Anisotropic chiral Rabi model: which of two sectors lies lower

A doublet (σz = ±1, σ₊ = σ₋† = |↑⟩⟨↓|) couples to untruncated oscillators a and b. In units of a's quantum,
H = a†a + b†b + 0.25σz + 0.8(aσ₊ + a†σ₋) + (b†σ₊ + bσ₋).
E₁ is the lowest energy among the states that H connects to |0,0,↓⟩ (no quanta in a, none in b), and E₂ the same for |0,0,↑⟩. Enclose E₂ − E₁.

Bounds, which may include a small safety margin, are rounded outwards (lower ones down, upper ones up), and pivots are rounded down. Gaps come from the printed numbers.

First sector. aσ₊ annihilates |0,0,↓⟩, and b†σ₊ and a†σ₋ alternately generate |0,0,↓⟩, |0,1,↑⟩, |1,1,↓⟩, |1,2,↑⟩, |2,2,↓⟩, …. In this chain d(n) = ⟨n|H|n⟩ and β(n) = ⟨n−1|H|n⟩², counting sites from 0.
|j,j,↓⟩: d(2j) = j + j − 0.25 = 2j − 0.25, β(2j) = 0.64j.
|j,j+1,↑⟩: d(2j+1) = j + (j+1) + 0.25 = 2j + 1.25, β(2j+1) = j+1.
Thus d = −0.25, 1.25, 1.75, 3.25, 3.75, 5.25, 5.75, 7.25, … and β = 0, 1, 0.64, 2, 1.28, 3, 1.92, 4, ….

Second sector. bσ₋ annihilates |0,0,↑⟩, and a†σ₋ and b†σ₊ alternately generate |0,0,↑⟩, |1,0,↓⟩, |1,1,↑⟩, |2,1,↓⟩, |2,2,↑⟩, ….
|j,j,↑⟩: d(2j) = j + j + 0.25 = 2j + 0.25, β(2j) = j.
|j+1,j,↓⟩: d(2j+1) = (j+1) + j − 0.25 = 2j + 0.75, β(2j+1) = 0.64(j+1).
Thus d = 0.25, 0.75, 2.25, 2.75, 4.25, 4.75, 6.25, 6.75, … and β = 0, 0.64, 1, 1.28, 2, 1.92, 3, 2.56, ….

In the first sector, ψ = (50, −28, 11, −4) has Σψ² = 3421 and Σdψ² = −625 + 980 + 211.75 + 52 = 618.75, and the links subtract 2(1400√1 + 308√0.64 + 44√2) ≥ 3417.2, so ⟨H⟩ ≤ (618.75 − 3417.2)/3421 ≤ −0.818. For any weight q > 0, a link can lower the energy by at most qψ(n)² + (β/q)ψ(n−1)², by a completed square. So H ≥ diag R, with R(n) = d(n) − q(n) − β(n+1)/q(n+1) and q(0) = 0. In the second sector, q(2j) = 1.6j and q(2j+1) = 1.25(j+1) give
R(2j) = 2j + 0.25 − 1.6j − 0.512 = 0.4j − 0.262,
R(2j+1) = 2j + 0.75 − 1.25(j+1) − 0.625 = 0.75j − 1.125.
Beyond site 4, R(n) ≥ R(5) = 0.375 ≥ x = −0.518, so there the pivots of H − x, eliminated inwards by p(n) = d(n) − x − β(n+1)/p(n+1), are at least q(n). From q(5) = 3.75, rounding down:
p(4): 4.768 − 1.92/3.75 → 4.256
p(3): 3.268 − 2/4.256 → 2.798
p(2): 2.768 − 1.28/2.798 → 2.31
p(1): 1.268 − 1/2.31 → 0.835
p(0): 0.768 − 0.64/0.835 → 0.001
All are positive, so E₂ ≥ −0.518 > −0.818 ≥ E₁.

Conversely, for E₂, ψ = (20, −19, 8, −3, 1) has Σψ² = 835 and Σdψ² = 100 + 270.75 + 144 + 24.75 + 4.25 = 543.75, and the links subtract 2(380√0.64 + 152√1 + 24√1.28 + 3√2) ≥ 974.79, so ⟨H⟩ ≤ (543.75 − 974.79)/835 ≤ −0.516. For E₁, q(2j) = 1.6j and q(2j+1) = 1.6(j+1) give
R(2j) = 2j − 0.25 − 1.6j − 0.625 = 0.4j − 0.875,
R(2j+1) = 2j + 1.25 − 1.6(j+1) − 0.4 = 0.4j − 0.75.
Beyond site 3, R(n) ≥ R(4) = −0.075 ≥ x = −0.821, and from q(4) = 3.2:
p(3): 4.071 − 1.28/3.2 → 3.671
p(2): 2.571 − 2/3.671 → 2.026
p(1): 2.071 − 0.64/2.026 → 1.755
p(0): 0.571 − 1/1.755 → 0.001
Hence 0.3 ≤ E₂ − E₁ ≤ −0.516 + 0.821 = 0.305.

With more digits, and the two gaps' sum relative to the splitting of about 0.303:
last site kept | E₁ | E₂ | both gaps/splitting | decided | time
1 | [−0.842, −0.749] | [−0.62, −0.33] | 1.3 | yes | 6 ms
2 | [−0.824, −0.804] | [−0.522, −0.485] | 0.19 | yes | 6 ms
3 | [−0.8202, −0.8181] | [−0.5194, −0.5119] | 0.032 | yes | 7 ms
4 | [−0.81971, −0.81947] | [−0.51720, −0.51653] | 0.0030 | yes | 6 ms
6 | [−0.8196576, −0.8196563] | [−0.5170327, −0.5170285] | 1.8e-5 | yes | 6 ms
So 0.3026236 ≤ E₂ − E₁ ≤ 0.3026291 from the last row, against 0.5 without the coupling. The last row's upper states have ⟨a†a⟩ ≈ 0.0422, ⟨b†b⟩ ≈ 0.282 and ⟨σz⟩ ≈ −0.520, against ⟨a†a⟩ ≈ 0.544, ⟨b†b⟩ ≈ 0.0972 and ⟨σz⟩ ≈ 0.107 (uncertified).

With the couplings scaled by λ:
λ | E₂ − E₁
0.25 | [0.467, 0.468]
0.5 | [0.406, 0.407]
0.75 | [0.349, 0.350]
1 | [0.302, 0.303]
1.25 | [0.263, 0.264]
1.5 | [0.229, 0.230]
2 | [0.177, 0.178]